Bazley's matrices for the lowest S state of two particles of masses 4/3 and 1 around a charge 2

In the continuum, with a fixed nucleus, in units of 1/2 bohr and 4 hartree,
H = 3p₁²/8 + p₂²/2 − 1/r₁ − 1/r₂ + 1/(2r₁₂).
Bound E, the bottom of the spectrum with L = 0 and even parity.

Final and intermediate bounds are rounded outwards (lower ones down, upper ones up), with their coefficients rounded in the safe direction. Gaps come from the printed bounds.

1. No repulsion. The lowest S levels Eₖ are −7/6 (1s1s), −19/24 (1s2s), −13/18 (1s3s) and −67/96 (1s4s), with the continuum at −2/3, so E ≥ −1.1667. The radial functions, before normalizing, are
1s of particle 1: e^(−4r/3); 1s of particle 2: e^(−r); 2s of particle 2: (2 − r)e^(−r/2); 3s of particle 2: (27 − 18r + 2r²)e^(−r/3).

2. The matrix B of r₁₂. With x < y the two radii, r₁₂'s Legendre series contains (x²/(3y) + y)P₀. Call the radial integrals Dₖ. For example, particle 1's 1s cloud, spherically averaged, lies at a mean distance r + 9/(16r) − (9/(16r) + 3/8)e^(−8r/3) from a point at radius r.
B₁₁ = D₀ ≈ 1.92966
B₁₂ = D₀ ≈ −0.485058
B₂₂ = D₀ ≈ 6.12570
B₁₃ = D₀ ≈ −0.206483
B₂₃ = D₀ ≈ −1.81860
B₃₃ = D₀ ≈ 13.5582

3. Projecting the repulsion. On any span of these states, 1/(2r₁₂) ≥ B⁻¹/2 by Cauchy–Schwarz, while states outside it keep at least the next bare level. With 1s1s alone, B₁₁ ≤ 1.9297 gives E ≥ min(−7/6 + 1/(2·1.9297), −19/24) ≥ −0.9076.
For more states, let M = 2B + diag(1/(Eₖ − e)). By Sylvester's law of inertia, the projected operator has as many levels below e as there are Eₖ < e, less the number of M's negative pivots. Each M below comes from the rounded B, and its pivots have the same signs with the exact B.
With 1s2s added, at e = −0.9046, above one bare level, M ≈ [0.04350, −0.970116; −0.970116, 21.10618] has pivots 0.044, −0.53. So E ≥ −0.9046.
With 1s3s added, at e = −0.9039, above one bare level, M ≈ [0.05366, −0.970116, −0.412966; −0.970116, 21.16141, −3.63720; −0.412966, −3.63720, 32.6207] has pivots 0.054, 3.62, −4.59. So E ≥ −0.9039.
Likewise, at e = −0.7085, above three bare levels, M ≈ [1.67671, −0.970116, −0.412966; −0.970116, 0.22735, −3.63720; −0.412966, −3.63720, −45.7581] has pivots 1.68, −0.33, −0.87, so the second S level is at least −0.7085.

4. A trial state. Couple the orbitals e^(−5r) (s) and e^(−3r) (s), which have ⟨p²⟩ = 25 and 9, and ⟨1/r⟩ = 5 and 3.
The first has the potential 1/r − (1/r + 5)e^(−10r), which over the second's radial density 108r²e^(−6r) gives F⁰ ≈ 3 − 0.421875 − 0.263672 = 2.314453.
Multiplying the exponents by t gives ⟨H⟩ ≤ 13.875t² − 6.842773t, whose minimum at t ≈ 0.2466 proves E ≤ −0.8436.

Result: −0.9039 ≤ E ≤ −0.8436. Relative to the trial energy's rise above step 1, 0.3231, the gaps are 19.8% (one state), 18.9% (two states) and 18.7% (three states). A large basis gives −0.8575 (uncertified), 0.0464 above the lower bound and 0.0139 below the upper. Removing the outer particle within this sector takes between 0.707 and 0.949 hartrees.